Building a superpotential for the Lennard-Jones (8,6) potential, one function at a time

In the continuum in three dimensions, H = −∇² + V(r) (ħ = 1, mass ½), with V(r) = 30(3/r⁸ − 4/r⁶). Bound the lowest level E with ℓ = 0 and with ℓ = 1 by factorizing H. Errors are relative to the binding energy.

Bounds are rounded outwards (lower ones down, upper ones up). Errors come from the printed numbers, unless stated otherwise.

For ℓ = 0 and any φ(r), let A = d/dr − 1/r + φ. On reduced radial functions H = A†A + L, where L = V + φ′ + 2φ/r − φ², so E ≥ inf L (Barta), as A†A ≥ 0. If the solution of Au = 0 has a finite norm and energy, it gives the upper bound ⟨L⟩. Maximizing inf L is a convex problem. Of 30 candidate terms, each step adds the one that does best and can be rounded and proved in interval arithmetic, with near ties going to the shorter formula. A few of the others, picked by rank, are compared with it, using unrounded and uncertified optima. The tables give each step's bounds, L at a few radii, and the time to round and prove the lower bound. Errors are measured from the middle of the node count's interval.

1. Alone, e^(−5r) leaves an error of 187%. Using r/(25 + r²) instead would make it about the same, and using r e^(−0.04r²) instead would make it about the same. With φ = −221e^(−5r), L = 90/r⁸ − 120/r⁶ − 442e^(−5r)/r + 1105e^(−5r) − 48841e^(−10r) ≥ −27.8, tightest at r ≈ 1.0.
2. Adding 1/(5 + r) removes 96% of the error. That gain would be 99.9% as large with e^(−0.2r), 98% with 1/r and 55% with 1/r⁴. With φ = −777e^(−5r) + 21.9/(5 + r), L = 90/r⁸ − 120/r⁶ + 43.8/(r(5 + r)) − 501.51/(5 + r)² − 1554e^(−5r)/r + 3885e^(−5r) + 34032.6e^(−5r)/(5 + r) − 603729e^(−10r) ≥ −10.35, tightest at r ≈ 1.3.
3. Adding r e^(−r) removes 12% of the error. That gain would be 97% as large with r/(1 + r²), 3.3% with r/√(25 + r²) and under 1% with 1/(1 + r). With φ = −783e^(−5r) + 34/(5 + r) − 5.32r e^(−r), L = 90/r⁸ − 120/r⁶ + 68/(r(5 + r)) − 1190/(5 + r)² − 15.96e^(−r) + 5.32r e^(−r) + 361.76r e^(−r)/(5 + r) − 28.3024r²e^(−2r) − 1566e^(−5r)/r + 3915e^(−5r) + 53244e^(−5r)/(5 + r) − 8331.12r e^(−6r) − 613089e^(−10r) ≥ −10.27, tightest at r ≈ 0.97 and 1.4.

A validated node count gives −9.700 < E < −9.699.
step | lower | error | upper | error | L(0.8) | L(1) | L(1.2) | L(1.5) | L(2) | time
1 | −27.8 | 187% | u ∉ L² | – | 72.4 | −27.8 | −17.7 | −6.6 | −1.5 | 10 ms
2 | −10.35 | 6.7% | ∞ | – | 13.73 | −10.12 | −10.10 | −10.11 | −8.27 | 30 ms
3 | −10.27 | 5.9% | ∞ | – | 14.93 | −10.15 | −10.04 | −10.15 | −9.37 | 60 ms

Refitting without one term multiplies the final unrounded error by 32 (e^(−5r)), 1.4 (1/(5 + r)) and 1.1 (r e^(−r)). At step 3 the dual optimum (uncertified), the lowest-energy distribution that these terms can't rule out, puts probabilities 0.340, 0.650 and 0.010 at r ≈ 0.963, 1.36 and 3.73. Its ⟨r⟩ ≈ 1.25 and ⟨V⟩ ≈ −17.1 compare with the true 1.24 and −16.8.

For ℓ = 1, L = V + φ′ + 4φ/r − φ².

1. Alone, r e^(−0.04r²) leaves an error of 193%. Using r/(25 + r²) instead would make it about the same, and using r e^(−0.2r) instead would make it about the same. With φ = 2r e^(−0.04r²), L = 90/r⁸ − 120/r⁶ + 10e^(−0.04r²) − 0.16r²e^(−0.04r²) − 4r²e^(−0.08r²) ≥ −24.3, tightest at r ≈ 1.0.
2. Adding e^(−5r) removes 44% of the error. That gain would be 73% as large with 1/r⁴. With φ = 2.2r e^(−0.04r²) − 389e^(−5r), L = 90/r⁸ − 120/r⁶ + 11e^(−0.04r²) − 0.176r²e^(−0.04r²) − 4.84r²e^(−0.08r²) − 1556e^(−5r)/r + 1945e^(−5r) + 1711.6r e^(−r(5 + 0.04r)) − 151321e^(−10r) ≥ −17.32, tightest at r ≈ 0.99 and 3.8.
3. Adding 1/r² removes 94% of the error. That gain would be 99.9% as large with 1/r. With φ = 1.49r e^(−0.04r²) − 956e^(−5r) + 4.27/r², L = 90/r⁸ − 120/r⁶ − 18.2329/r⁴ + 8.54/r³ − 12.7246e^(−0.04r²)/r + 7.45e^(−0.04r²) − 0.1192r²e^(−0.04r²) − 2.2201r²e^(−0.08r²) + 8164.24e^(−5r)/r² − 3824e^(−5r)/r + 4780e^(−5r) + 2848.88r e^(−r(5 + 0.04r)) − 913936e^(−10r) ≥ −8.82, tightest at r ≈ 1.3 and 3.6.

A validated node count gives −8.288 < E < −8.287.
step | lower | error | upper | error | L(0.8) | L(1) | L(1.2) | L(1.5) | L(2) | time
1 | −24.3 | 193% | u ∉ L² | – | 85.9 | −24.2 | −15.2 | −5.7 | −5.2 | 20 ms
2 | −17.32 | 109% | u ∉ L² | – | 60.03 | −17.24 | −9.84 | −4.67 | −6.62 | 30 ms
3 | −8.82 | 6.4% | u ∉ L² | – | 8.92 | −8.52 | −8.71 | −8.33 | −7.08 | 40 ms

At step 3 the dual optimum (uncertified), the lowest-energy distribution that these terms can't rule out, puts probabilities 0.2241, 0.7395 and 0.0364 at r ≈ 0.9387, 1.284 and 3.601. Its ⟨r⟩ ≈ 1.29 and ⟨V⟩ ≈ −16.6 compare with the true 1.26 and −16.4.